Weighted clusters for the spin-1/2 Heisenberg model in a field on the maple-leaf lattice, J = (1, 1, 1), h = 1.5

Spins 1/2 sit on the infinite maple-leaf lattice (3⁴.6). Its 2D cell has six sites (A1 to A6), and A4(0,−1) is A4 shifted by (0,−1) cells. Each cell's 15 bonds form three symmetry classes:
class 1, J₁ = 1: A1–A2, A1–A5, A2–A5, A3–A4, A3–A6, A4–A6 (making triangles)
class 2, J₂ = 1: A1–A4(0,−1), A2–A6, A3–A5(−1,0) (making dimers)
class 3, J₃ = 1: A1–A3(1,0), A1–A6(0,−1), A2–A3, A2–A4(0,−1), A4–A5(−1,0), A5–A6 (making hexagons)
H = Σ J Sᵢ·Sⱼ − h Σ Sᶻᵢ counts each bond once, with h = 1.5 and ħ = 1. Bound the ground-state energy per site, e.

Bounds are rounded outwards (lower ones down, upper ones up). Unless stated otherwise, gaps and percentages come from the printed numbers.

Let c₁, c₂, c₃ be the means of ⟨S·S⟩ over each class and m that of ⟨Sᶻ⟩ over the sites. Then e = c₁ + 0.5 c₂ + c₃ − 1.5 m. Let each bond take the field 0.3 |J| from each end. One bond splits by its total Sᶻ, with levels −0.75, 0.25, −0.05, 0.55. Term by term, e ≥ −(5/2) × 0.75 = −1.8750.

Any state bounds e from above. These repeat a unit along the given cell vectors, perhaps with commuting or disjoint gates on top, so that interval arithmetic can evaluate them on the infinite lattice.
optimized unit | repeated by | e ≤
18 unentangled spins | (1,2) (1,−1) | −0.4870
18 spins with 45 commuting gates exp(−iθSᶻSᶻ), one a bond, in local axes | (1,2) (1,−1) | −0.5920
one 16-site and one 2-site cluster | (1,2) (1,−1) | −0.5750
one 16-site and one 2-site cluster joined by three 4-site gates | (1,2) (1,−1) | −0.6073

For Anderson's cluster bound, spread one cell's total couplings, 6 for c₁, 3 for c₂, 6 for c₃ and −9 for m, over the matching terms in a cluster, to make an operator W. Averaged over its symmetry copies, ⟨W⟩ = 6e in the ground state, so e ≥ λ/6 for its lowest eigenvalue λ. The weights can be tuned, and other terms added with weights that cancel over equivalent places, since neither changes that average. These are six of 50 clusters tried with tuned weights, each the best trade-off of bound and simplicity in its size range, except V, picked as a weaker contrast:
I, A1 with four of its five neighbours: A1, A3(1,0), A5, A2, A6(0,−1)
II, A1 with its five neighbours and one further site: A1, A3(1,0), A5, A2, A4(0,−1), A6(0,−1), A5(0,−1)
III, a class-1 triangle with its six neighbours: A1, A2, A5, A6, A3(1,0), A4(0,−1), A3, A4(1,0), A6(0,−1)
IV, a class-2 bond with its six neighbours and four further sites: A1, A4(0,−1), A2, A6(0,−1), A5, A3(0,−1), A3(1,0), A5(−1,−1), A6, A2(0,−1), A3, A5(0,−1)
V, a class-3 hexagon with six of its twelve neighbours: A1, A3(1,0), A2(1,0), A4(1,−1), A5(0,−1), A6(0,−1), A5, A1(1,0), A2(0,−1), A4(0,−1), A6(1,0), A3(1,−1)
VI, a class-2 bond with its six neighbours and six further sites: A1, A4(0,−1), A2, A6(0,−1), A5, A3(0,−1), A3(1,0), A5(−1,−1), A6, A2(0,−1), A3, A5(0,−1), A4(1,0), A1(−1,−1)

The table has certified lower bounds on e, with the number of free weights in brackets. The gap is from a row's best bound to the best trial state's energy, relative to that energy's magnitude, 0.6073.
cluster | sites | bonds by class | equal weights | tuned weights | added pair terms | added three-site terms | gap | seconds
I | 5 | 3+1+2 | −1.0454 | −0.8051 (7) | −0.8038 (13) | −0.7869 (15) | 30% | 0.2
II | 7 | 4+2+4 | −0.8374 | −0.7139 (13) | −0.7078 (33) | −0.6874 (67) | 13% | 0.8
III | 9 | 6+3+6 | −0.7652 | −0.6917 (4) | −0.6916 (8) | −0.6891 (16) | 13% | 0.6
IV | 12 | 8+5+8 | −0.7689 | −0.6732 (13) | −0.6664 (45) | −0.6582 (157) | 8.4% | 45
V | 12 | 6+6+6 | −0.8909 | −0.8135 (1) | none free | none free | 34% | 2
VI | 14 | 10+5+10 | −0.7334 | −0.6652 (16) | −0.6605 (64) | not run | 8.8% | 35
On IV, tuned weights close 59% of the gap from −0.7689, added pair terms 4.2% and added three-site terms 5.1%. The 7 sites of II beat the 12 of V by 0.1261.

Number the sites of IV from 1 to 12. Each row's terms share its weight evenly.
for | terms | equal weight | mean in a ground state of that W | tuned weight
c₁ | 1–3, 2–4 | 1.5 | −0.299 | 2.684
c₁ | 1–5, 2–6 | 1.5 | −0.124 | 1.473
c₁ | 3–5, 4–6 | 1.5 | −0.066 | 1.386
c₁ | 9–11, 10–12 | 1.5 | −0.254 | 0.457
c₂ | 1–2 | 0.6 | 0.150 | 1.509
c₂ | 3–9, 4–10 | 1.2 | 0.027 | 1.026
c₂ | 5–7, 6–8 | 1.2 | −0.097 | 0.465
c₃ | 1–4, 2–3 | 1.5 | −0.455 | 2.844
c₃ | 1–7, 2–8 | 1.5 | −0.153 | 1.297
c₃ | 3–11, 4–12 | 1.5 | −0.175 | 1.3
c₃ | 5–9, 6–10 | 1.5 | −0.555 | 0.559
m | 1, 2 | −1.5 | 0.048 | −3.472
m | 3, 4 | −1.5 | 0.070 | −3.017
m | 5, 6 | −1.5 | 0.079 | −0.945
m | 7, 8 | −1.5 | 0.408 | −0.52
m | 9, 10 | −1.5 | 0.064 | −0.496
m | 11, 12 | −1.5 | 0.331 | −0.55
Equal weights let m be 0.048 on site 1 but 0.408 on the equivalent site 7. Tuning gives these two terms the weights −1.7 and −0.26, and both means become 0.137 in a mixture of the tuned W's lowest states. For total Sᶻ = −1, 0, 1, 2, 3, W's lowest levels are −3.6511, −3.9942, −4.0389, −4.0388, −3.9473, and no other sector goes below the least of them. With these rounded weights, interval Cholesky factorization proves W ≥ −4.0389, so e ≥ −0.6732.

That optimum still tells apart operators that the lattice makes equivalent. Added terms equalize the sets (a), (b) and (c) in turn, each the best of up to four tried, using six of the 32 further free weights.
set | added terms | mean just before its turn | weight
(a) | SˣSˣ + SʸSʸ on 1–2 | −0.039 | −0.19
(a) | SˣSˣ + SʸSʸ on 3–9, 4–10 | −0.034 | −0.51
(a) | SˣSˣ + SʸSʸ on 5–7, 6–8 | −0.011 | 0.7
(b) | Sᶻ₁Sᶻ₈, Sᶻ₂Sᶻ₇ | 0.015 | 0.29
(b) | Sᶻ₁Sᶻ₁₀, Sᶻ₂Sᶻ₉ | 0.021 | 0.14
(b) | Sᶻ₇Sᶻ₉, Sᶻ₈Sᶻ₁₀ | −0.027 | −0.43
(c) | SˣSˣ + SʸSʸ on 1–6, 2–5 | 0.088 | 0.01
(c) | SˣSˣ + SʸSʸ on 1–9, 2–10 | 0.076 | −0.22
(c) | SˣSˣ + SʸSʸ on 3–7, 4–8 | 0.104 | 0.21
The 17 earlier weights are now 2.75, 1.44, 1.37, 0.44, 1.65, 1.4, −0.05, 2.84, 1.36, 1.27, 0.53, −3.59, −3.02, −0.85, −0.46, −0.52, −0.56. With this rounding, W ≥ −4.0245, so e ≥ −0.6708, a gain of 0.0024. With unrounded weights, the three steps bring 23.6%, 57.8% and 18.6% of the gain. The table's −0.6664 comes from a separate certificate, with all 45 free weights tuned to seven decimals.

The best lower bound is the table's entry for IV with added three-site terms, whose certificate isn't printed. So −0.6582 ≤ e ≤ −0.6073, which is 0.1203 to 0.1712 below the unentangled state's −0.4870. Diagonalizing 12 sites with periods (1,2) (1,0) gives an uncertified −0.6093.
uncertified mean | optimum of cluster IV | best trial state | difference × coefficient in e
c₁ | −0.1319 | −0.1351 | −0.0032
c₂ | −0.0213 | −0.0505 | −0.0146
c₃ | −0.3150 | −0.2211 | 0.0939
m | 0.1337 | 0.1506 | −0.0254
The last column adds up to 0.0507, which differs from cluster IV's gap of 0.0509 owing to rounding.

Retuning cluster IV, without added terms, at other values of h gives these bounds, beside its uncertified means:
h | e ≥ | c₁ | c₂ | c₃ | m
0 | −0.5811 | −0.18 | 0.01 | −0.40 | 0.00
0.5 | −0.5890 | −0.18 | −0.003 | −0.39 | 0.03
1 | −0.6188 | −0.16 | −0.02 | −0.36 | 0.09
2 | −0.7536 | −0.11 | −0.04 | −0.26 | 0.18
2.5 | −0.8602 | −0.07 | 0.01 | −0.19 | 0.24
3.5 | −1.1602 | 0.07 | 0.12 | 0.02 | 0.37
Used as a trial state at another h, the original ground state has energy e + (−m)(h − 1.5), which can't be below that row's bound. Since e ≤ −0.6073, h = 2.5 gives m ≤ (−0.8602 + 0.6073)/(−1) ≤ 0.253 and h = 0.5 gives m ≥ (−0.5890 + 0.6073)/1 ≥ 0.018.